Exactly solvable pieces for the SU(4) Heisenberg model on a modulated body-centred cubic lattice, J = (2/3, 1, 1/2)

SU(4) spins, each with four colours, sit on an infinite body-centred cubic lattice with a periodic pattern of couplings. Its 3D cell has four sites (A1, A2, B1, B2), and A2(1,0,0) is A2 shifted by (1,0,0) cells. Each cell's 16 bonds form three symmetry classes:
class 1, J₁ = 2/3: A1–A2, A1–A2(1,0,0), A1–A2(0,1,0), A1–A2(1,1,0) (making sheets)
class 2, J₂ = 1: A1–B1, A1–B1(1,0,0), A1–B1(0,−1,0), A1–B1(1,−1,0), A2–B2(0,0,−1), A2–B2(−1,0,−1), A2–B2(0,−1,−1), A2–B2(−1,−1,−1) (making sheets)
class 3, J₃ = 1/2: B1–B2, B1–B2(−1,0,0), B1–B2(0,1,0), B1–B2(−1,1,0) (making sheets)
H = Σ J Pᵢⱼ counts each bond once, and Pᵢⱼ swaps two sites' colours. Bound the ground-state energy per site, e.

Decimal bounds are rounded outwards (lower ones down, upper ones up). Gaps and percentages come from the printed numbers.

Let pₖ be the mean of ⟨P⟩ over class k. The classes have 1, 2 and 1 bonds per site, so e = (2/3)p₁ + 2p₂ + (1/2)p₃. An operator inequality on a small piece, averaged over its symmetry copies, constrains p₁, p₂ and p₃ in any state. Minimizing e under such constraints gives a lower bound. A piece's sites are numbered as listed. The sum C of all swaps within a set equals Σ (column − row) over the boxes of its Young diagram, which has at most four rows, and subsets' diagrams combine by the Littlewood–Richardson rule. Diagrams are given by row lengths, in the order of the C terms.

Single bonds allow −1 ≤ p₁, p₂, p₃ ≤ 1, so e ≥ −19/6, with the optimum p = (−1, −1, −1).

Stars.
(a) On the four-arm star {A1, B1, B1(1,0,0), B1(0,−1,0), B1(1,−1,0)}, P₁₂+P₁₃+P₁₄+P₁₅ = C(1…5) − C(2…5) has minimum −3, at [2,1³] [2,1,1] (C = −5, −2), and next −2, for example at [2,2,1] [2,2] (C = −2, 0). Its four bonds of class 2 give 4p₂ ≥ −3, which the last optimum's −4 violates.
(b) On the eight-arm star {A1, A2, B1, A2(1,0,0), A2(0,1,0), B1(1,0,0), B1(0,−1,0), A2(1,1,0), B1(1,−1,0)}, P₁₂+P₁₃+P₁₄+P₁₅+P₁₆+P₁₇+P₁₈+P₁₉ = C(1…9) − C(2…9) has minimum −3, at [3,3,2,1] [3,3,2] (C = −3, 0), [4,2,2,1] [4,2,2] (C = −1, 2), [4,3,1,1] [4,3,1] (C = 1, 4) and others, and next −2. Its bonds 1–2, 1–4, 1–5, 1–8 (class 1) and 1–3, 1–6, 1–7, 1–9 (class 2) give 4p₁ + 4p₂ ≥ −3, which the last optimum's −8 violates.
(c) The eight-arm star {B1, A1, B2, A1(−1,0,0), A1(0,1,0), B2(−1,0,0), B2(0,1,0), A1(−1,1,0), B2(−1,1,0)} has the levels of (b). Its bonds 1–2, 1–4, 1–5, 1–8 (class 2) and 1–3, 1–6, 1–7, 1–9 (class 3) give 4p₂ + 4p₃ ≥ −3, which the last optimum's −8 violates.
By (a), (b) and (c), e = (5/24)(4p₂) + (1/6)(4p₁ + 4p₂) + (1/8)(4p₂ + 4p₃) ≥ −5/8 − 1/2 − 3/8 = −3/2, now at p = (0, −3/4, 0).

Complete multipartite pieces.
(d) On the complete bipartite graph of 2 + 3 sites {A1, A1(1,0,0), A2(1,0,0), B1(1,0,0), B1(1,−1,0)}, P₁₃+P₁₄+P₁₅+P₂₃+P₂₄+P₂₅ = C(1…5) − C(3…5) − C(1,2) has minimum −4, at [2,1³] [2,1] [1,1] (C = −5, 0, −1), and next −3, for example at [2,1³] [1³] [2] (C = −5, −3, 1). Its bonds 1–3, 2–3 (class 1) and 1–4, 1–5, 2–4, 2–5 (class 2) give 2p₁ + 4p₂ ≥ −4, which the last optimum's −3 satisfies.
They gain nothing, as p = (0, −3/4, 0) still satisfies all 9 inequalities kept for these pieces. The others aren't listed here.

Trial states give upper bounds.
A group of n sites, antisymmetrized in n colours, has P = −1 inside. Between groups of n and m sites with s colours in common, ⟨P⟩ = s/(nm).
Colour {A1, B1(1,0,0), B1(0,−1,0)} with 1,2,3, {A2, A2(0,1,0), B2(−1,0,−1)} with 1,2,3, {A1(0,1,0)} with 4 and {B2(0,1,0)} with 4, and repeat by (1,0,0), (0,2,0) and (0,0,1). Then p₁ = (4 × 0 + 4 × 1/3)/8 = 1/6, p₂ = (4 × (−1) + 8 × 0 + 4 × 1/3)/16 = −1/6 and p₃ = (4 × 0 + 4 × 1/3)/8 = 1/6, so e ≤ −5/36 < −0.1388.
Colour {A1, B1, A1(0,1,0), B1(1,0,0)} with 1,2,3,4 and {A2, A2(0,1,0), B2(0,0,−1), B2(−1,0,−1)} with 1,2,3,4, and repeat by (1,1,0), (1,−1,0) and (0,0,1). Then p₁ = 1/4, p₂ = (8 × (−1) + 8 × 1/4)/16 = −3/8 and p₃ = 1/4, so e ≤ −11/24 < −0.4583.
Random colours have e = 19/24, and the second state gains 5/4 on that.

Each row keeps the pieces above it, except in the last column. Gaps run from the exact fractions above to the −11/24 of the second state, relative to that gain.
pieces added | inequalities kept for these pieces (the strongest for each left side) | e ≥ | gap | e ≥ from these and single bonds
single bonds | 6 | −3.1667 | 217% | −3.1667
stars | 13 | −1.5000 | 83% | −1.5000
complete multipartite pieces | 9 | −1.5000 | 83% | −2.0000
The last column also rests on:
  4p₂ + 4p₃ ≥ −4, from equal weights on the complete bipartite graph of 2 + 4 sites {A1, B2, B1, B1(1,0,0), B1(0,−1,0), B1(1,−1,0)}
  for complete multipartite pieces, e = (1/6)p₂ + (1/3)(2p₁ + 4p₂) + (1/8)(4p₂ + 4p₃) ≥ −1/6 − 4/3 − 1/2 = −2
Of the inequalities kept in all rows together, 17 aren't printed above, as no bound in the table needs them.

So −1.5000 ≤ e ≤ −0.4583. The second state leaves slack 3/2 in (a), 5/2 in (b) and 5/2 in (c). Multiplied by 5/24, 1/6 and 1/8, that is 30%, 40% and 30% of the gap of 25/24. With e ≤ −11/24, single bonds and the lettered inequalities force −0.750 ≤ p₂ ≤ 0.355.

With unweighted pieces alone, the bound depends on the number of colours as follows:
colours | inequalities that decide | e ≥
2 | 4p₂ ≥ −1 (four-arm star); 4p₁ + 4p₂ ≥ −1 (eight-arm star); 4p₂ + 4p₃ ≥ −1 (eight-arm star) | −1/2
3 | 4p₂ ≥ −2 (four-arm star); 4p₁ + 4p₂ ≥ −2 (eight-arm star); 4p₂ + 4p₃ ≥ −2 (eight-arm star) | −1
4 | 4p₂ ≥ −3 (four-arm star); 4p₁ + 4p₂ ≥ −3 (eight-arm star); 4p₂ + 4p₃ ≥ −3 (eight-arm star) | −3/2
5 | p₂ ≥ −1 (bond); 4p₁ + 4p₂ ≥ −4 (eight-arm star); 4p₂ + 4p₃ ≥ −4 (eight-arm star) | −2
6 | p₂ ≥ −1 (bond); 4p₁ + 4p₂ ≥ −5 (eight-arm star); 4p₂ + 4p₃ ≥ −5 (eight-arm star) | −55/24
8 | p₂ ≥ −1 (bond); 4p₁ + 4p₂ ≥ −7 (eight-arm star); 4p₂ + 4p₃ ≥ −7 (eight-arm star) | −23/8